Weighted cluster bounds for the periodic Anderson model on the rectangular lattice at n = 7/5

Spin-½ electrons move on an infinite two-dimensional lattice. Each site i also has a second orbital, labelled i′. The bond vectors, in the lattice basis, are of two types:
  α (chains): (1,0), with t = 1
  β (between chains): (0,1), with t = 0.3
Each site has four bonds.

  H = −Σ_bonds t T_ij + Σ_sites [U₂ d_i′ + ε′ n_i′ − v T_ii′],

with T_ij = Σ_σ (c†_iσ c_jσ + h.c.), n_i = n_i↑ + n_i↓ and d_i = n_i↑ n_i↓. Here U₂ = 6, ε′ = −1.5 and v = 0.5. There are n = 7/5 electrons per site, and e is the ground-state energy per site. How well do clusters of 2 to 4 sites, and stars, bound e from below?

Bounds are rounded outwards (lower ones down, upper ones up), and levels are rounded down unless marked “about”. Unless stated otherwise, gaps and percentages come from the printed numbers.

Single bonds. Sharing each site's terms equally among its bonds writes H − μ Σ (n_i + n_i′), with μ = −1.4, as a sum of two-site operators h.
  α, 1 per cell: h = −T_12 − 0.125(T_11′ + T_22′) + 1.5(d_1′ + d_2′) − 0.025(n_1′ + n_2′) + 0.35(n_1 + n_2). With N = 0 to 8 electrons the lowest levels are 0, −0.3375 − 0.0625√29 ≥ −0.6741, −1.3478, −1.3758, −1.3692, −0.1232, 1.2354, 2.8875 − 0.0625√5 ≥ 2.7477 and 4.3.
  β, 1 per cell: h = −0.3 T_12 − 0.125(T_11′ + T_22′) + 1.5(d_1′ + d_2′) − 0.025(n_1′ + n_2′) + 0.35(n_1 + n_2). The levels are 0, 0.0125 − 0.0125√109 ≥ −0.1181, −0.2026, −0.1550, 0.0122, 0.6291, 1.3204, 3.2375 − 0.0125√1189 ≥ 2.8064 and 4.3.
A cell has ⟨Σ (n_i + n_i′)⟩ = 1.4, so e ≥ −1.3758 − 0.2026 − 1.4 × 1.4 = −3.5384.

Stars. Give each site its own terms, with μ = −1, and half of each of its bonds. Its neighbours then enter through a single orbital 2, with hopping ½√(Σt²).
  Σt² = 2 × 1² + 2 × 0.3², so h = −√0.545 T_12 − 0.5 T_11′ + 6 d_1′ − 0.5 n_1′ + n_1, with lowest levels 0, −0.7462, −1.2400, −1.3943, −0.1752, 1.4439 and 7 for N = 0 to 6.
So e ≥ −1.3943 − 1 × 1.4 = −2.7943.

Upper bounds come from trial states. Uncorrelated sites, filled at random so as to minimize just the on-site terms, have energy about −1.7388. A Hartree–Fock state in a quadrupled cell (local spins up to 0.42 per orbital, hardly any net spin) gives e ≤ −2.4736. Separate strips holding 3/4 of the bonds, in matrix-product states of bond dimension 120, give e ≤ −2.4667. A gap is the distance from a lower bound to −2.4736, relative to the energy −1.7388 + 2.4736 = 0.7348 gained over the uncorrelated sites.

Anderson's clusters. Averaging a ground state over the lattice's symmetries keeps its energy and gives equivalent terms equal means. So if a cluster operator h has the same total coefficient, for each type of term, as one cell of H − μ Σ (n_i + n_i′), then e − 1.4μ = ⟨h⟩, which is at least the lowest level λ of h over all sectors of particle number and Sᶻ. Each bound has its own best μ, and a cluster's means refer to a mixture of the lowest states of h with the right density. The table gives the lower bound on e when each total is shared equally, and when the shares are optimized. Sites are named by position, so 10 is the site at (1,0).
row | sites | shape | bonds | largest sector | equal weights | optimized | gap | seconds
(a) | 00 01 10 | path | 1α 1β | 400 | −3.3179 | −3.0327 | 76% | 0.5
(b) | 00 01 10 11 | 4-ring | 2α 2β | 4900 | −2.9181 | −2.9181 | 60% | 1
(c) | 01 10 11 21 | star | 2α 1β | 4900 | −3.0055 | −2.7871 | 43% | 8
At equal size, optimized (c) beats (b) despite having fewer bonds.

Number the sites as listed, from 1. Row (a) has bonds α 13, β 12. In its certificate, at μ = −1.42, h is the sum over rows of the coefficient times the average of the operators.
operators | equal share | mean at equal shares (uncertified) | optimized coefficient, rounded
T_ii′, total −0.5:
  T_11′ | 1/3 | 0.45 | −0.33
  T_22′ | 1/3 | 0.55 | 0
  T_33′ | 1/3 | 0.45 | −0.17
d_i′, total 6:
  d_1′ | 1/3 | 0.001 | 4.24
  d_2′ | 1/3 | 0.0002 | 0.02
  d_3′ | 1/3 | 0.001 | 1.74
n_i′, total −0.08:
  n_1′ | 1/3 | 0.62 | −0.1
  n_2′ | 1/3 | 0.90 | 0
  n_3′ | 1/3 | 0.66 | 0.02
n_i, total 1.42:
  n_1 | 1/3 | 0.96 | 0.82
  n_2 | 1/3 | 0.16 | 0
  n_3 | 1/3 | 0.89 | 0.6
The terms that leave no choice add −T_13 − 0.3 T_12.
With 0, 1, 2, … electrons the lowest levels are about 0.00, −0.53, −1.033, −1.044, −1.046, −1.046, −1.026, −0.97, −0.77, 0.82, 2.59, 4.50, 8.68. The proved minimum gives e ≥ −1.0457 − 1.42 × 1.4 = −3.0337. A separate certificate, not shown, has less rounded coefficients, and its own minimum over all particle numbers gives −3.0327. Equal weights let ⟨n_1⟩ exceed ⟨n_2⟩ by 0.80, and the optimum brings both to about 0.74.

Reweighting (a) gains 0.2852, or 34% of its gap at equal weights. By the unrounded bounds of separate runs, reweighting only n_i′ with n_i gives 79% of that gain, only T_ii′ gives under 1% and only d_i′ gives under 1%. Reweighting all but n_i′ with n_i gives 1%, all but T_ii′ gives 79% and all but d_i′ gives 98%.

The gap 0.5591 of (a) splits among the terms of H by the difference of their uncertified means:
term | coefficient per site | mean in the bound | in the best trial state | part of the gap
T_ii′ | −0.5 | 0.6620 | 0.5872 | 0.037
T_ij on α bonds | −1 | 1.4412 | 0.8454 | 0.596
T_ij on β bonds | −0.3 | 0.9565 | 0.2859 | 0.201
d_i′ | 6 | 0.0016 | 0.0022 | 0.004
n_i′ | −1.5 | 0.6554 | 0.8416 | −0.279

Result: −2.7871 ≤ e ≤ −2.4736, a gap of 43%. The lower bound comes from row (c), by a separate certificate that is not shown.